Moment bounds for a ligand-centred triangle of three spin-1 ions, with an extra electron

The cluster has eight orbitals and 11 electrons, with model parameters in eV:
- ions A, B and C: orbitals d₁ and d₂ at ε = −8; U = 6, J = 1
- ligand L: orbitals x and y at ε = −6; U = 4, J = 1.2
Each atom has Σ εᵢnᵢ + U Σ nᵢ↑nᵢ↓, plus Kanamori's (U − 5J/2)nᵢnⱼ − 2J Sᵢ·Sⱼ + J(c†ᵢ↑c†ᵢ↓cⱼ↓cⱼ↑ + h.c.) for each pair of its orbitals. The hopping −t Σσ (c†ᵢσ cⱼσ + h.c.) has t = 0.8 for A(d₁)–L(x); t = −0.4 for B(d₁)–L(x) and C(d₁)–L(x); t = 0.69 for B(d₁)–L(y); t = −0.69 for C(d₁)–L(y).

E(S) is this finite model's lowest energy with total spin S, measured from −49 eV, the rounded minimum without hopping. Do high-degree operators on single atoms or bilinears between atoms give the better lower bound?

Bounds are rounded outwards (lower ones down, upper ones up). Gaps and percentages come from the printed numbers.

Writing n(s) for n electrons with spin s, the interacting atoms have these lowest energies at and near their fillings:
- A, B and C: 1(1/2) at −8; 2(0) at −11; 2(1) at −13; 3(1/2) at −11; 4(0) at −6
- L: 2(0) at −9.2; 2(1) at −11.6; 3(1/2) at −12; 4(0) at −12

Without hopping, a lowest state has 2(1) on A, 2(1) on B, 3(1/2) on C and 4(0) on L, at −13 − 13 − 11 − 12. With it, numerical eigenvectors give E(1/2) ≤ −0.6820, E(3/2) ≤ −0.7329 and E(5/2) ≤ −0.7897. For certified lower bounds we minimize ⟨H⟩ over symmetric moments that make ⟨X†Y⟩ positive semidefinite for X and Y in one list for the whole cluster, in a state annihilated by Σnᵢ − 11, by the total Sᶻ − S and S⁺, and by operators that lead to an impossible sector. The list always has 1, c, c† and the bilinears within each atom.

One route adds the bilinears between atoms, which gives the D, Q and G conditions. The other makes each interacting atom's density matrix positive, and adds the spin-½ parts of its cubic operators c†cc and quintic ones c†c†ccc, with adjoints, in which just one orbital, a hopping one, appears an odd number of times. For example, with A's orbitals numbered in order, the commutator of c₁↑ with that atom's energy is −8c₁↑ + 6n₁↓c₁↑ + 3n₂↑c₁↑ + 4n₂↓c₁↑ − S⁻₂c₁↓ + c†₁↓c₂↓c₂↑. Spin dressing adds Sᶻc↑ + S⁻c↓, with an ion's spin and another atom's hopping electron.

constraints | moments for each S | seconds | E(1/2) ≥ | E(3/2) ≥ | E(5/2) ≥ | gap/|E(3/2)|
atomic density matrices | 286, 286, 286 | 0.6 | −1.435 | −1.197 | −0.7973 | 63%
those + cubic | 718, 718, 718 | 2.9 | −0.972 | −0.945 | −0.7902 | 29%
those + cubic + quintic | 1726, 1726, 1726 | 26 | −0.931 | −0.892 | −0.7902 | 22%
DQG | 822, 822, 822 | 4.2 | −1.516 | −1.504 | −0.7898 | 105%
DQG + atomic density matrices | 844, 844, 844 | 9.5 | −0.878 | −0.8258 | −0.7898 | 13%
both routes | 2140, 2140, 2140 | 64 | −0.849 | −0.7969 | −0.7898 | 8.7%
both + spin dressing | 2941, 2941, 2941 | 181 | −0.791 | −0.7699 | −0.7898 | 5.0%

For the quartet, which hopping takes down to −0.733 eV, DQG leaves 4.8 times the gap that the atomic route does. The trial states put the quartet 56.8 meV above the sextet, and the table proves at least 19.8 meV. These are some uncertified optimal moments for S = 3/2, each rounded on its own, where a hop is Σσ (c†c + h.c.).

mean of | first row | with cubic | DQG | last row | trial state, symmetrized
electrons in A(d₁) | 1.000 | 1.217 | 1.208 | 1.231 | 1.477
electrons in A(d₂) | 1.478 | 1.240 | 1.173 | 1.192 | 1.000
electrons in B(d₁) | 1.213 | 1.216 | 1.208 | 1.230 | 1.391
electrons in B(d₂) | 1.261 | 1.239 | 1.174 | 1.193 | 1.000
electrons in C(d₁) | 1.215 | 1.216 | 1.208 | 1.230 | 1.391
electrons in C(d₂) | 1.261 | 1.239 | 1.174 | 1.193 | 1.000
electrons in L(x) | 1.747 | 1.816 | 1.927 | 1.865 | 1.864
electrons in L(y) | 1.825 | 1.818 | 1.927 | 1.867 | 1.877
spin squared on A | 1.403 | 1.425 | 1.476 | 1.468 | 1.403
spin squared on B | 1.407 | 1.427 | 1.476 | 1.469 | 1.509
spin squared on C | 1.405 | 1.427 | 1.476 | 1.469 | 1.509
hop A(d₁)–L(x) | 1.005 | 0.711 | 0.401 | 0.564 | 0.517
hop B(d₁)–L(x) | −0.509 | −0.356 | −0.201 | −0.283 | −0.322
hop B(d₁)–L(y) | 0.610 | 0.613 | 0.345 | 0.486 | 0.431
hop C(d₁)–L(x) | −0.508 | −0.356 | −0.201 | −0.283 | −0.322
spin product of A and B | −0.215 | −0.091 | −0.142 | −0.147 | 0.204

Scaling every hopping changes the comparison as follows, leaving out S = 5/2 (within 1 meV throughout).

S | factor | E(S) ≤ | with cubic | gap | DQG | gap
1/2 | 0.25 | −0.0490 | −0.0676 | 38% | −1.034 | 2010%
1/2 | 0.5 | −0.1886 | −0.2648 | 40% | −1.132 | 500%
1/2 | 2 | −2.3077 | −3.148 | 36% | −2.870 | 24%
1/2 | 4 | −7.9537 | −8.779 | 10% | −8.227 | 3.4%
3/2 | 0.25 | −0.0539 | −0.0655 | 22% | −1.034 | 1818%
3/2 | 0.5 | −0.2072 | −0.2563 | 24% | −1.131 | 446%
3/2 | 2 | −2.3477 | −3.013 | 28% | −2.794 | 19%
3/2 | 4 | −7.0816 | −7.939 | 12% | −7.197 | 1.6%